Flux 0 or π in the extended Hubbard model on a chain with four-rings and five sites per cell

Spin-½ electrons move on an infinite one-dimensional lattice with sites A, B, C, D and E in each cell. Each cell's bonds, with the far end's cell offset in brackets, are of three types:
  α: A–C, A–D, B–C, B–D
  β: C–E, D–E
  γ: E–E(1)
Coordination numbers are 2 for A and B, 3 for C and D, and 4 for E.

  H = Σ_bonds [−t T_ij + V n_i n_j] + Σ_sites U d_i,

with T_ij = Σ_σ (c†_iσ c_jσ + h.c.), n_i = n_i↑ + n_i↓ and d_i = n_i↑ n_i↓. Here t = 1, V = 1 and U = 10. In a second model t has the opposite sign on C–E, in every cell. Which has the lower ground-state energy per site e, at n = 4/5, 1, 6/5, 8/5 and 9/5 electrons per site?

Bounds are rounded outwards (lower ones down, upper ones up). Gaps come from the printed numbers.

Only the product of signs around a ring matters. The mean diagonal element of the k-th power of the matrix −t_ij sums closed walks of k steps. For k = 2 to 6 it is 2.8, 0, 18.8, 0 and 138.4 in the first model, and 2.8, 0, 12.4, 0 and 61.6 in the second, so rings of four sites tell them apart.

Lower bounds come from Anderson's argument. In a symmetry-averaged state equivalent terms have equal means, so one cell of H − μ Σ n_i has the same mean as any cluster operator h with the same total coefficient for each type of term. That mean is at least the lowest level of h over all particle numbers. The equivalent sites are A ~ B and C ~ D. In the second model the symmetries may change signs of c, so within a type a hopping on a reversed bond counts with a minus sign. The coefficients are optimized on the sites A0 C0 E0 E1, and then on C0 E0 A1 B1 C1 D1 E1 E2, there with T_ij and S_i·S_j allowed on further pairs (S_i the spin at i), in 11 s a point. Sites are named by position, so B1 is site B of cell 1. Upper bounds are from matrix-product states of bond dimension up to 56. The gap between the two is given relative to the energy that the upper bound gains over uncorrelated sites, filled at random so as to minimize just the on-site terms.

For the first model at n = 6/5, with sites numbered from 1 as listed, the coefficients on four sites, at μ = 11.69, round to
  h = −4 T_12 − 2 T_23 − T_34 + 20 d_1 + 20 d_2 + 7.9 d_3 + 2.1 d_4 + 4 n_1 n_2 + 2 n_2 n_3 + n_3 n_4 − 23.38 n_1 − 23.38 n_2 − 8.91 n_3 − 2.78 n_4.
With 0, 1, 2, … electrons the lowest levels are about 0.00, −27.49, −46.43, −53.70, −56.286, −56.291, −55.34, −50.45, −38.90. The proved minimum gives e ≥ [−56.2911 + 11.69 × 6]/5 ≥ 2.7697. A separate certificate, not shown, has less rounded coefficients, and its own minimum over all particle numbers gives 2.7700.

The table's other lower bounds, including all those on 8 sites, come from separate certificates that are not shown. Unless stated otherwise, what follows uses the better lower bound in each row.
n | model | lower bound, 4 sites | lower bound, 8 sites | upper bound | uncorrelated sites | gap
4/5 | first | −0.3912 | 0.1212 | 0.1665 | 0.8960 | 6.2%
4/5 | second | −0.3912 | 0.0714 | 0.1038 | 0.8960 | 4.1%
1 | first | 0.4946 | 1.0186 | 1.0411 | 1.4000 | 6.3%
1 | second | 0.4946 | 0.9969 | 1.0169 | 1.4000 | 5.2%
6/5 | first | 2.7700 | 3.2406 | 3.2742 | 4.0160 | 4.5%
6/5 | second | 2.7700 | 3.1720 | 3.1877 | 4.0160 | 1.9%
8/5 | first | 8.2406 | 8.4692 | 8.4831 | 9.5840 | 1.3%
8/5 | second | 8.2406 | 8.5296 | 8.5558 | 9.5840 | 2.5%
9/5 | first | 11.7052 | 11.7723 | 11.8128 | 12.5360 | 5.6%
9/5 | second | 11.7052 | 11.8474 | 11.8897 | 12.5360 | 6.5%

The second energy minus the first lies, at
  n = 4/5: between 0.0714 − 0.1665 = −0.0951 and 0.1038 − 0.1212 = −0.0174, so the second model is lower.
  n = 1: between 0.9969 − 1.0411 = −0.0442 and 1.0169 − 1.0186 = −0.0017, so the second model is lower.
  n = 6/5: between 3.1720 − 3.2742 = −0.1022 and 3.1877 − 3.2406 = −0.0529, so the second model is lower.
  n = 8/5: between 8.5296 − 8.4831 = 0.0465 and 8.5558 − 8.4692 = 0.0866, so the first model is lower.
  n = 9/5: between 11.8474 − 11.8128 = 0.0346 and 11.8897 − 11.7723 = 0.1174, so the first model is lower.
The 4-site bound has no ring in it, so it cannot tell the models apart. By continuity the two energies cross between n = 6/5 and 8/5.